Three charges in a plane: finding a lower bound with a short, complete proof

Particles 1, 2 and 3 move in the xy plane with masses 1, 1 and 4 and charges −1, −1 and 4, and their centre of mass is at rest. The distances of 1 and 2 from 3 are a and b, and from each other u. Throughout, ∇² stands for Σ∇ᵢ²/mᵢ and ∇f·∇g for Σ∇ᵢf·∇ᵢg/mᵢ, summed over the moving particles. E is the ground-state energy. In units with ħ = 1, in which the Coulomb energy of unit charges at unit distance is 1,
  H = −∇²/2 + V, with V = −4/a − 4/b + 1/u.
A large variational calculation gives E ≈ −44.2102 (computed), and the continuum starts at −25.6. The task is to prove a lower bound without a basis set.

Use Hylleraas's coordinates s = a + b, t = a − b and u. Let p = ab, and let c = (a² + b² − u²)/(2ab) be the cosine of the angle at 3. So V = 1/u − 4s/p, and the configurations are |t| ≤ u ≤ s. The lowest state is unique and has no nodes, so it is a function of s, t and u that is even in t. With Δ = ∇²,
  |∇s|² = 5/2 + c/2, |∇t|² = 5/2 − c/2, |∇u|² = 2, ∇s·∇t = 0, ∇s·∇u = s(1 − c)/u, ∇t·∇u = t(1 + c)/u, Δs = 5s/(4p), Δt = −5t/(4p), Δu = 2/u.

The local energy of φ = exp(−S) is
  W = Hφ/φ = V + ΔS/2 − |∇S|²/2.
For any state ψ of this form, integration by parts gives ⟨ψ|H − W|ψ⟩ = ∫|∇ψ − ψ∇φ/φ|²/2 ≥ 0, so E ≥ inf W (Barta's inequality). Here S must be finite inside the region. It may have cusps, but no kink across a surface, which would add a delta function to W. To be checked by hand, the proof must be short, so allow at most 40 terms in the numerator of W minus a constant, as one fraction in s, t and u. Limits are for ε → 0⁺. Proved bounds are rounded outwards.

A beam search adds simple terms to S one at a time, within that limit, with constants sized from the variational calculation. At each step it keeps up to three forms of S, judged by their gap to the computed E and the length of the numerator, and in all it tries about 70. The steps below retrace the start of the winning form, and show in hindsight that all but the last fall short of the final bound. Each new term is compared with others that are picked afterwards, from those that do clearly worse, or from the best few of those that are too long for the search.

Start with S = αs, for which
  W = 1/u − 5α²/4 + (5α − 32)s/(8p) − α²c/4.
A search over simple configurations finds a few that bound inf W from above.
  At s = 1/ε + ε, t = 1/ε, u = 1/ε + ε (particle 2 at 3, particle 1 far away, in line on opposite sides of 3), εW tends to C₁ = 5α/4 − 8, which must not be negative.
  At s = 2/ε, t = 1/ε, u = 1/ε (both far away, in line on the same side of 3), W tends to W₁ = −3α²/2.
So inf W ≤ W₁ + 12C₁ = −3α²/2 + 15α − 96 = −117/2 − 3(α − 5)²/2. Whatever the coefficients, that is at most −58.5.

Some candidates for a term βf, with all the coefficients optimized (computed):
  f | terms in the numerator | best β | inf W
  t²u/s² | 23 | −0.052 | −59.9
  a²/(0.3 + a) + b²/(0.3 + b) | 94 | −1.3 | −57.1
  u/(0.2 + s) | 38 | no gain (meaning under about 1% of what is left to gain)
  st²/(s² + t²) | 26 | −0.24 | −59.8
  t²/u | 15 | −0.13 | −57.0
  t⁴/s³ | 18 | −0.023 | −60.0
Another candidate within the limit, ln(0.3 + a) + ln(0.3 + b), does better at this step. But the winning form has f = t²/u, for which Δf = −2t²(1 + 2c)/u³ + (5 − c)/u − 5t²/(2up), so that S = αs + βt²/u.
The winning form has two more terms, ln(0.2 + s) and u, which raise inf W to about −50.7 (computed). But no short proof is found beyond this step, so stop here.
This step's optimum has α ≈ 6.16 and β ≈ −0.127. To leave room to round the coefficients, aim for E ≥ −58.

Round the coefficients to fractions one at a time, optimizing the rest again. Repeat with larger denominators, and keep the shortest proof found. With S = 31s/5 − 2t²/(15u),
  ∂S/∂s = 31/5
  ∂S/∂t = −4t/(15u)
  ∂S/∂u = 2t²/(15u²)
  ΔS = 4t²(1 + 2c)/(15u³) + 2(c − 5)/(15u) + 31s/(4p) + t²/(3up)
Multiply W + 58 by D = 450u⁴(s² − t²), which is positive, one part at a time:
  D(V + 58) = 450s²u³ − 7200su⁴ − 450t²u³ + 26100s²u⁴ − 26100t²u⁴
  DΔS/2 = 180s²t²u − 120s²u³ + 6975su⁴ + 60t⁴u + 240t²u³ − 60u⁵
  D|∇S|²/2 = 8649u⁴(3s² − 2t² − u²) + 744st²u(u² − t²) + 16t²u²(2s² − 3t² + u²) − 32t⁴(s² − u²) + 8t⁴(s² − t²)
    = −24s²t⁴ + 32s²t²u² + 25947s²u⁴ − 744st⁴u + 744st²u³ − 8t⁶ − 16t⁴u² − 17282t²u⁴ − 8649u⁶
  N = D(W + 58) = 180s²t²u + 330s²u³ − 225su⁴ + 60t⁴u − 210t²u³ − 60u⁵ + 24s²t⁴ − 32s²t²u² + 153s²u⁴ + 744st⁴u − 744st²u³ + 8t⁶ + 16t⁴u² − 8818t²u⁴ + 8649u⁶
Take out squares, and factors that can't be negative in any configuration:
  N = 100u²(7u − s)²(u² − t²) + 225su³(s − u) + u(45u² + 656st² + 3746u³)(u² − t²) + u(165t² + 105u² + 116t²u + 29u³)(s² − u²) + 8(3s² + 175su + t² + 4u²)(u² − t²)² + 15s²t²u + 60t⁴u
In the final forms, every term is a product of squares and of factors that are nonnegative in the allowed ranges, so W ≥ −58 everywhere, and E ≥ −58.